Weighted Anderson clusters for a spin-½ Heisenberg strip with five sites, one square and one pendant spin per cell

Each cell n ∈ ℤ has spins aₙ, bₙ, cₙ, dₙ and fₙ of length ½ (ħ = 1), and

H = Σₙ [aₙ·bₙ + aₙ·cₙ + cₙ·aₙ₊₁ + bₙ·dₙ + cₙ·fₙ + fₙ·cₙ₊₁].

Bound the ground-state energy per cell, e, by sharing each coupling among its copies in a finite cluster, equally and then optimally.

Gaps and percentage ranges come from the printed, rounded bounds, and the ranges are rounded outwards (lower ends down, upper ends up).

If the translates of K add up to H, then e is at least K's lowest level. All bounds are verified and rounded outwards. On the consecutive sites f₁, a₂, b₂, c₂, d₂, f₂, a₃ (written f₁…a₃), equal shares give

K = a₂·b₂ + a₂·c₂ + c₂·a₃ + b₂·d₂ + c₂·f₂ + f₁·c₂.

The sectors of K begin at −2.143 for total spin ½ (14 multiplets), −2.441 for 3/2 (14), −1.048 for 5/2 (6) and 1.5 for 7/2 (1). So e ≥ −2.441.

On c₁…a₃, equal shares give

K = a₂·b₂ + a₂·c₂ + (1/2) (c₁·a₂ + c₂·a₃ + c₁·f₁ + c₂·f₂) + b₂·d₂ + f₁·c₂.

The sectors of K begin at −2.510 for total spin ½ (42 multiplets), −2.510 for 3/2 (48), −1.975 for 5/2 (27), −0.665 for 7/2 (8) and 1.5 for 9/2 (1). So e ≥ −2.510.

On average the two lowest multiplets have ⟨c₁·a₂⟩ = −0.43 and ⟨c₂·a₃⟩ = −0.26; ⟨c₁·f₁⟩ = −0.48 and ⟨c₂·f₂⟩ = −0.26. To first order, moving part of a positive coupling to a copy with a higher mean raises the mean level. Optimizing and rounding gives

K = a₂·b₂ + a₂·c₂ + 0.14 c₁·a₂ + 0.86 c₂·a₃ + b₂·d₂ + 0.08 c₁·f₁ + 0.92 c₂·f₂ + f₁·c₂.

The sectors of K begin at −2.435 for total spin ½, −2.435 for 3/2, −2.317 for 5/2, −0.935 for 7/2 and 1.5 for 9/2. So e ≥ −2.435. These shares leave d₁ out altogether.

Matrix-product states of bond dimension χ give e ≤ −1.943 (χ = 2), −2.335 (χ = 4), −2.350 (χ = 8) and −2.351 (χ = 16 to 48). For 12 of the 32 clusters tried, picked by their results, the table has the lower bound with equal shares, that level's total spin, and the bound with optimized shares. A gap is the distance to −2.351 as a fraction of |e| ≈ 2.351.

cluster | spins | states | equal shares | total spin | gap | optimized | gap | time
f₁…a₃ | 7 | 128 | −2.441 | 3/2 | 3.8% | −2.441 | 3.8% | 0.01 s
a₁…c₂ | 8 | 256 | −2.788 | 0 | 19% | −2.757 | 17% | 0.03 s
b₁…d₂ | 8 | 256 | −2.886 | 0 | 23% | −2.851 | 21% | 0.02 s
c₁…f₂ | 8 | 256 | −2.682 | degenerate | 14% | −2.668 | 13% | 0.02 s
d₁…a₃ | 8 | 256 | −2.441 | degenerate | 3.8% | −2.441 | 3.8% | 0.01 s
f₁…b₃ | 8 | 256 | −2.557 | 1 | 8.8% | −2.441 | 3.8% | 0.03 s
c₁…a₃ | 9 | 512 | −2.510 | degenerate | 6.8% | −2.435 | 3.6% | 0.05 s
f₁…d₃ | 10 | 1024 | −2.529 | 1 | 7.6% | −2.414 | 2.7% | 0.09 s
f₁…f₃ | 11 | 2048 | −2.475 | 3/2 | 5.3% | −2.407 | 2.4% | 0.1 s
f₁…a₄ | 12 | 4096 | −2.399 | 2 | 2.0% | −2.387 | 1.5% | 0.2 s
d₁…a₄ | 13 | 8192 | −2.399 | degenerate | 2.0% | −2.387 | 1.5% | 0.4 s
c₁…a₄ | 14 | 16384 | −2.454 | degenerate | 4.4% | −2.386 | 1.5% | 3 s

So −2.386 ≤ e ≤ −2.351. The lower bound comes from the row c₁…a₄, whose shares are listed below. The cluster b₁…d₂, which cuts a₁·b₁, a₁·c₁, f₀·c₁ on the left and c₂·a₃, c₂·f₂ on the right, leaves an optimized gap of 0.500, which is 5.6 times the 0.090 of f₁…b₃, which cuts c₁·a₂, c₁·f₁ on the left and a₃·c₃, b₃·d₃, f₂·c₃ on the right.

On c₁…a₄, the rounded shares below, listed from left to right, prove e ≥ −2.386. At the optimum, some state of the lowest level gives all copies of a term one mean. The means are uncertified.

term | copies' means at equal shares (averaged over several lowest states) | new shares | common mean at the optimum | trial state
aₙ·bₙ | −0.28, −0.34 | 0.31, 0.69 | −0.334 | −0.313
aₙ·cₙ | −0.39, −0.35 | 0.55, 0.45 | −0.328 | −0.329
cₙ·aₙ₊₁ | −0.44, −0.24, −0.33 | 0.03, 0.67, 0.3 | −0.339 | −0.329
bₙ·dₙ | −0.66, −0.61 | 0.32, 0.68 | −0.620 | −0.631
cₙ·fₙ | −0.50, −0.27, −0.33 | 0.03, 0.62, 0.35 | −0.380 | −0.374
fₙ·cₙ₊₁ | −0.43, −0.43 | 0.57, 0.43 | −0.386 | −0.374

The classical energy is −1.5, so fluctuations deepen it by 56.7 to 59.1%. Linear spin-wave theory gives −2.2617, above [−2.386, −2.351].

With coupling J on fₙ·cₙ₊₁, the cluster c₁…a₃ has these rounded best shares. The upper bounds use χ ≤ 16.

J | equal-share bound | shares of cₙ·aₙ₊₁ | cₙ·fₙ | e ≥ | e ≤
0.25 | −2.257 | 0.3, 0.7 | 0.1, 0.9 | −2.206 | −2.139
0.5 | −2.321 | 0.2, 0.8 | 0.1, 0.9 | −2.265 | −2.194
1.5 | −2.765 | 0, 1 | 0, 1 | −2.663 | −2.567
2 | −3.061 | 0, 1 | 0, 1 | −2.930 | −2.833